A moment hierarchy for spins 1 on a 19-site fragment of the simple cubic lattice

All 19 sites have spin s = 1. H = Σ J Sᵢ·Sⱼ over 34 bonds:
J = 1 on 1–6, 2–3, 2–5, 2–11, 3–4, 3–6, 3–12, 4–7, 4–13, 5–6, 5–8, 5–14, 6–7, 6–9, 6–15, 7–10, 7–16, 8–9, 8–17, 9–10, 9–18, 10–19, 11–12, 11–14, 12–13, 12–15, 13–16, 14–15, 14–17, 15–16, 15–18, 16–19, 17–18, 18–19
It has 1.2×10⁹ states and 8 site symmetries. Enclose its ground-state energy E₀.

Bounds are rounded outwards (lower ones down, upper ones up). Gaps and percentages come from the printed bounds.

Luttinger–Tisza. As a matrix, J + diag(μ) ⪰ 0 for μ = 1 on {1}, 3 on {2,4,8,10,11,13,17,19}, 4 on {3,5,7,9,12,14,16,18}, 6 on {6} and 5 on {15}. Then H + ½Σ μSᵢ² is a sum of squares, and E₀ ≥ −½Σ μ s(s+1) = −½(1×2 + 8×3×2 + 8×4×2 + 6×2 + 5×2) ≥ −68.000. With s² instead, unentangled states have ⟨H⟩ ≥ −34.000.

Or split H into solvable pieces and their symmetry images, and add up the minima. S(A) sums the spins on the sites A:
  S₆·S(1,3,5,7,9,15) ≥ −1×(6 + 1) = −7
  S₁₂·S(3,11,13,15) ≥ −1×(4 + 1) = −5; likewise S₁₄·S(5,11,15,17), S₁₆·S(7,13,15,19) and S₁₈·S(9,15,17,19)
  S₂·S(3,5,11) ≥ −1×(3 + 1) = −4; likewise S₄·S(3,7,13), S₈·S(5,9,17) and S₁₀·S(7,9,19)
So E₀ ≥ −7 − 4×5 − 4×4 = −43. Luttinger–Tisza's optimum would make S₆·S(1,3,5,7,9,15) ≈ −12.0, below its minimum.

From above, couple spins of sizes a and b to c (a ⊗ b → c), step by step. In a coupled state Sᵢ acts as gᵢS(A) (projection theorem), with g = 1 at first. Joining A to B adds the energy K times the product S(A)·S(B), where K = Σ J gᵢgⱼ over the bonds between them:
  Align S(1,3,11,13,15) to 5: g = 1/5.
  Align S(2,8,14) to 3: g = 1/3.
  Align S(5,9,17) to 3: g = 1/3.
  Align S(10,16,18) to 3: g = 1/3.
  S(1,3,11,13,15) with S₁₂, 5 ⊗ 1 → 4: product (20 − 30 − 2)/2 = −6, K = 4×1×(1/5) = 0.8, energy −4.8; g scales by (30 − 6)/20 = 6/5 and −1/5.
  S(1,3,11,12,13,15) with S(5,9,17), 4 ⊗ 3 → 7: product (56 − 20 − 12)/2 = 12, K = 0, energy 0; g scales by (20 + 12)/56 = 4/7 and 3/7.
  S(1,3,5,9,11,12,13,15,17) with S(2,8,14), 7 ⊗ 3 → 4: product (20 − 56 − 12)/2 = −24, K = 4×1×(24/175)×(1/3) + 6×1×(1/7)×(1/3) = 82/175, energy −1968/175; g scales by (56 − 24)/20 = 8/5 and −3/5.
  S(1,2,3,5,8,9,11…15,17) with S₇, 4 ⊗ 1 → 5: product (30 − 20 − 2)/2 = 4, K = 0, energy 0; g scales by (20 + 4)/30 = 4/5 and 1/5.
  S(1,2,3,5,7,8,9,11…15,17) with S₄, 5 ⊗ 1 → 4: product (20 − 30 − 2)/2 = −6, K = 2×1×(768/4375) + 1×(1/5) = 2411/4375, energy −14466/4375; g scales by (30 − 6)/20 = 6/5 and −1/5.
  S(1…5,7,8,9,11…15,17) with S₆, 4 ⊗ 1 → 3: product (12 − 20 − 2)/2 = −5, K = 3×1×(4608/21875) + 2×1×(192/875) + 1×(6/25) = 28674/21875, energy −28674/4375; g scales by (20 − 5)/12 = 5/4 and −1/4.
  S(1…9,11…15,17) with S₁₉, 3 ⊗ 1 → 4: product (20 − 12 − 2)/2 = 3, K = 0, energy 0; g scales by (12 + 3)/20 = 3/4 and 1/4.
  S(1…9,11…15,17,19) with S(10,16,18), 4 ⊗ 3 → 1: product (2 − 20 − 12)/2 = −15, K = 2×1×(9/40)×(1/3) + 3×1×(36/175)×(1/3) + 3×1×(864/4375)×(1/3) + 3×1×(1/4)×(1/3) = 0.8032, energy −12.048.
So E₀ ≤ −4.8 − 1968/175 − 14466/4375 − 28674/4375 − 12.048 = −6642/175, with S = 1.

Matrix-product states of spin 1 keeping 10, 30, 100 and 300 multiplets (21 s) certify E₀ ≤ −39.996, −40.579, −40.674 and −40.680. From below, minimize ⟨H⟩ over moments that obey ⟨O†O⟩ ≥ 0 for O in a growing span of operators, and two commutator conditions that any ground state meets. Quadratics are Sᵢ·Sⱼ, Sᵢ×Sⱼ and the symmetric traceless tensors SᵢᵃSⱼᵇ (also with i = j). Gaps are relative to the best trial energy, −40.680:
  the identity and the 19 spins, which is Luttinger–Tisza with the best μ (37 moments, <0.1 s): E₀ ≥ −68.000, gap 67%
  + quadratics on the 34 bonds (378 moments, 0.2 s): E₀ ≥ −41.809, gap 2.8%
  + quadratics on 91 pairs within distance 2 (1426 moments, 2 s): E₀ ≥ −41.047, gap 0.90%
  + quadratics on all 171 pairs (2121 moments, 12 s): E₀ ≥ −40.921, gap 0.59%
  + ⟨[H, Sᵢ·Sⱼ×Sₖ]⟩ = 0 (2121 moments, 12 s): E₀ ≥ −40.920, gap 0.59%
  + ⟨[O†, [H, O]]⟩ ≥ 0 (2121 moments, 30 s): E₀ ≥ −40.888, gap 0.51%
So −2.1520 ≤ E₀/19 ≤ −2.1410. Entanglement gains at least −34 + 40.68 = 6.68, and the enclosure's width, 0.208, is 3.1% of that.

The quadratics gain 27.079 in reaching −40.921. That bound falls to −42.828 (7% of the gain lost) without Sᵢ·Sⱼ, falls to −50.064 (34% of the gain lost) without Sᵢ×Sⱼ and barely changes without the tensors.

Uncertified mean ⟨Sᵢ·Sⱼ⟩ in the last relaxation (trial state in brackets), for 42 of the 171 pairs:
  distance 1: −1.228 (−1.226) on 1–6, −1.228 (−1.221) on 8 pairs like 2–3, −1.332 (−1.317) on 4 pairs like 2–11, −1.083 (−1.084) on 4 pairs like 3–6, −1.190 (−1.185) on 4 pairs like 3–12, −1.083 (−1.082) on 6–15, −1.222 (−1.215) on 8 pairs like 11–12
  distance 2: 0.872 (0.885) on 4 pairs like 1–3
  distance 3: −0.877 (−0.901) on 4 pairs like 1–2
  distance 4: 0.818 (0.843) on 4 pairs like 1–11
The pieces' gap of 5.7% arises as the trial state's unrounded correlations give S₆·S(1,3,5,7,9,15) ≈ −6.64 against −7, S₁₂·S(3,11,13,15) ≈ −4.75 against −5 and S₂·S(3,5,11) ≈ −3.76 against −4.

With ⟨H⟩ at most the trial energy, quadratics and commutators certify that in any ground state ⟨Sᵢ·Sⱼ⟩ on 6–15 is in [−1.201, −0.888], out of [−2, 1]. Likewise 1.3 ≤ S(S+1) ≤ 3.5, so the total spin is 1. As no loop is frustrated, Lieb–Mattis agrees.